Spin conditions in density-matrix bounds: TiS⁺, (7e, 8o)

The bond length is set to 2.03 Å. H is the Coulomb Hamiltonian of 7 electrons in the 8 natural orbitals of a ²A₂ CASSCF/def2-SVP solution, with 15 inner orbitals (9 a₁, 3 b₁, 3 b₂) kept full. This finite model is defined by its integrals in double precision, and its lower bounds say nothing about the continuum.

Orbitals (C2v labels; main atomic weights; outer means beyond the valence shells):
1 (a₁): σ; S 3p 75%, Ti 3d 22%
2 (b₁), 3 (b₂): π; S 3p 74%, Ti 3d 25%
4 (a₂): Ti 3dδ
5 (b₁), 6 (b₂): π*; Ti 3d 71%, S 3p 26%
7 (a₁): σ*; Ti 3d 66%, S 3p 24%
8 (a₁): outer S dσ

The determinant Φ with occupations |22210000⟩ and unpaired spins up lies at −1245.4343 hartree. E is H's lowest doublet eigenvalue, in millihartree (mEh) from there, and −E will be called the correlation energy. How much does each way of imposing the spin tighten the lower bound, and can the bounds order the doublet and the quartet of this H?

Energy bounds are rounded outwards (lower ones down, upper ones up). The gaps and percentages that follow come from the printed numbers.

⟨H⟩ is linear in the one- and two-electron density matrices (the moments), so its minimum under conditions that every state obeys is a lower bound, here certified in interval arithmetic. The minimizing moments are called the optimum. With annihilators a, occupations n = a†a and their total N, ⟨B†B⟩ ≥ 0 for any linear combination B of monomials aa (D), a†a† (Q) or a†a (G). For aaa (T1) or a†aa (T2), the three-electron terms cancel in ⟨B†B + BB†⟩ ≥ 0. T2′ is ⟨B†B + CC†⟩ ≥ 0, where C is of type a†aa and B adds single annihilators to it.

Full CI (582 ²A₂ functions) gives a state Ψ with the leading weights |22210000⟩ 0.857, |21111100⟩ 0.022, |11211010⟩ 0.021, |12110110⟩ 0.021, |20212000⟩ 0.014, |22010200⟩ 0.014 and occupations 1.915, 1.903, 1.903, 0.999, 0.097, 0.097, 0.082, 0.004. Ψ proves E ≤ −131.021 and is numerically exact, so a lower bound's gap to that is its own slack. The lowest quartet (⁴A₂, led by |21211000⟩ 0.448, |22110100⟩ 0.448) is at most −8.319 and the lowest sextet (⁶A₂, led by |21111100⟩ 0.838, |11111110⟩ 0.146) is at most 167.7.

With only ⟨X(N − 7)⟩ = 0, for X = 1 or a†a, every spin is admitted. ⟨X(S_z − 1/2)⟩ = 0 admits every S ≥ 1/2. ⟨S²⟩ = 3/4 can also be put on spin-averaged moments. One can also fix ⟨S²⟩ together with any S_z of the doublet. In the top component, S_z = 1/2, which is Ψ's and has 4 ↑ and 3 ↓ electrons, ⟨S₋S₊⟩ = 3/4 − 1/2×3/2 = 0, so ⟨XS₊⟩ = 0 as well.

Lower bounds on E, with gaps over the correlation energy (– was not run):
imposed | moments | DQG | DQG+T1 | DQG+T1+T2′ | seconds | ⟨S²⟩ at DQG
no spin | 319 | −146.02 (11%) | −141.11 (7.7%) | −134.47 (2.6%) | 0.2/0.4/2.3 | 0.81
S², averaged | 319 | −145.79 (11%) | −140.66 (7.4%) | −134.47 (2.6%) | 0.2/0.4/2.1 | 0.75
S_z = 1/2 alone | 804 | −140.83 (7.5%) | −138.86 (6.0%) | – | 0.8/2.4 | 0.76
S², S_z = 1/2, S₊ | 804 | −140.65 (7.3%) | −138.79 (5.9%) | −132.945 (1.5%) | 1.1/2.2/10 | 0.75

The top component closes 35% of the averaged DQG gap.

With S_z = 1/2 alone, the DQG optimum breaks ⟨XS₊⟩ = 0 for X = a†₄↓a₄↑.
term of XS₊ | Ψ | that optimum
a†₁↑a†₄↓a₄↑a₁↓ | −0.005 | −0.006
a†₂↑a†₄↓a₄↑a₂↓ | −0.006 | −0.008
a†₃↑a†₄↓a₄↑a₃↓ | −0.006 | −0.008
n₄↓ − n₄↑n₄↓ | 0.013 | 0.026
a†₄↓a†₅↑a₅↓a₄↑ | 0.001 | 0.003
a†₄↓a†₆↑a₆↓a₄↑ | 0.001 | 0.003
a†₄↓a†₇↑a₇↓a₄↑ | 0.001 | 0.003
a†₄↓a†₈↑a₈↓a₄↑ | 0.000 | 0.000
sum | −0.001 (0 before rounding) | 0.013

Even in the top component, the DQG optimum violates T1, for example on orbitals 4 [Ti 3dδ] and 7 [σ*]. For B = a₇↑a₄↓a₄↑ (braces are anticommutators), {B†, B} = n₄↑n₄↓n₇↑ + (1−n₄↑)(1−n₄↓)(1−n₇↑) = 1 − n₄↑ − n₄↓ − n₇↑ + n₄↑n₄↓ + n₄↑n₇↑ + n₄↓n₇↑ has the rounded mean 0.000 in Ψ, but −0.003 in that optimum. Alone, this inequality gains next to nothing.

There too, the DQG optimum violates T2, for example on orbitals 1 [σ], 4 [Ti 3dδ] and 7 [σ*]. For B = a†₄↑a₇↓a₁↓, {B†, B} = n₁↓(1−n₄↑)n₇↓ + (1−n₁↓)n₄↑(1−n₇↓) = n₄↑ − n₁↓n₄↑ + n₁↓n₇↓ − n₄↑n₇↓ has the mean 0.0029 in Ψ, but −0.0019 in that optimum. Alone, this inequality gains next to nothing.

With averaged moments, the DQG optimum violates T1, for example on orbitals 1 [σ], 4 [Ti 3dδ] and 7 [σ*]. Take B₁ = a₇↓a₇↑a₄↑ and B₂ = a₇↑a₄↓a₁↑.
rounded mean of | averaged Ψ | DQG
{B₁†, B₁} = n₄↑n₇↑n₇↓ + (1−n₄↑)(1−n₇↑)(1−n₇↓) = 1 − n₄↑ − n₇↑ − n₇↓ + n₄↑n₇↑ + n₄↑n₇↓ + n₇↑n₇↓ | 0.472 | 0.465
{B₂†, B₂} = n₁↑n₄↓n₇↑ + (1−n₁↑)(1−n₄↓)(1−n₇↑) | 0.005 | −0.001
{B₁†, B₂} = −[n₇↑ + (1−n₇↑)]a†₄↑a†₇↓a₄↓a₁↑ = −a†₄↑a†₇↓a₄↓a₁↑ | 0.029 | 0.046
The last column's −0.001 for B₂ is already impossible, and the cross term makes it worse. For B = B₁ − 7B₂, ⟨B†B + BB†⟩ = 0.465 − 49×0.001 − 14×0.046 = −0.228, against 0.311 in the averaged Ψ.

The quartet is bounded with averaged moments and ⟨S²⟩ = 15/4. With the top component's bounds and the two trial energies, that encloses its height above the doublet.
conditions | quartet ≥ | at least | at most
DQG | −50.3 | −50.3 − (−131.021) = 80.721 | −8.319 − (−140.65) = 132.331
DQG+T1 | −41.1 | −41.1 − (−131.021) = 89.921 | −8.319 − (−138.79) = 130.471
DQG+T1+T2′ | −36.4 | −36.4 − (−131.021) = 94.621 | −8.319 − (−132.945) = 124.626
DQG proves that the doublet is the lower of the two in these orbitals, and the last rung pins the splitting to a width of 30.005, or 24% of the trial energies' difference.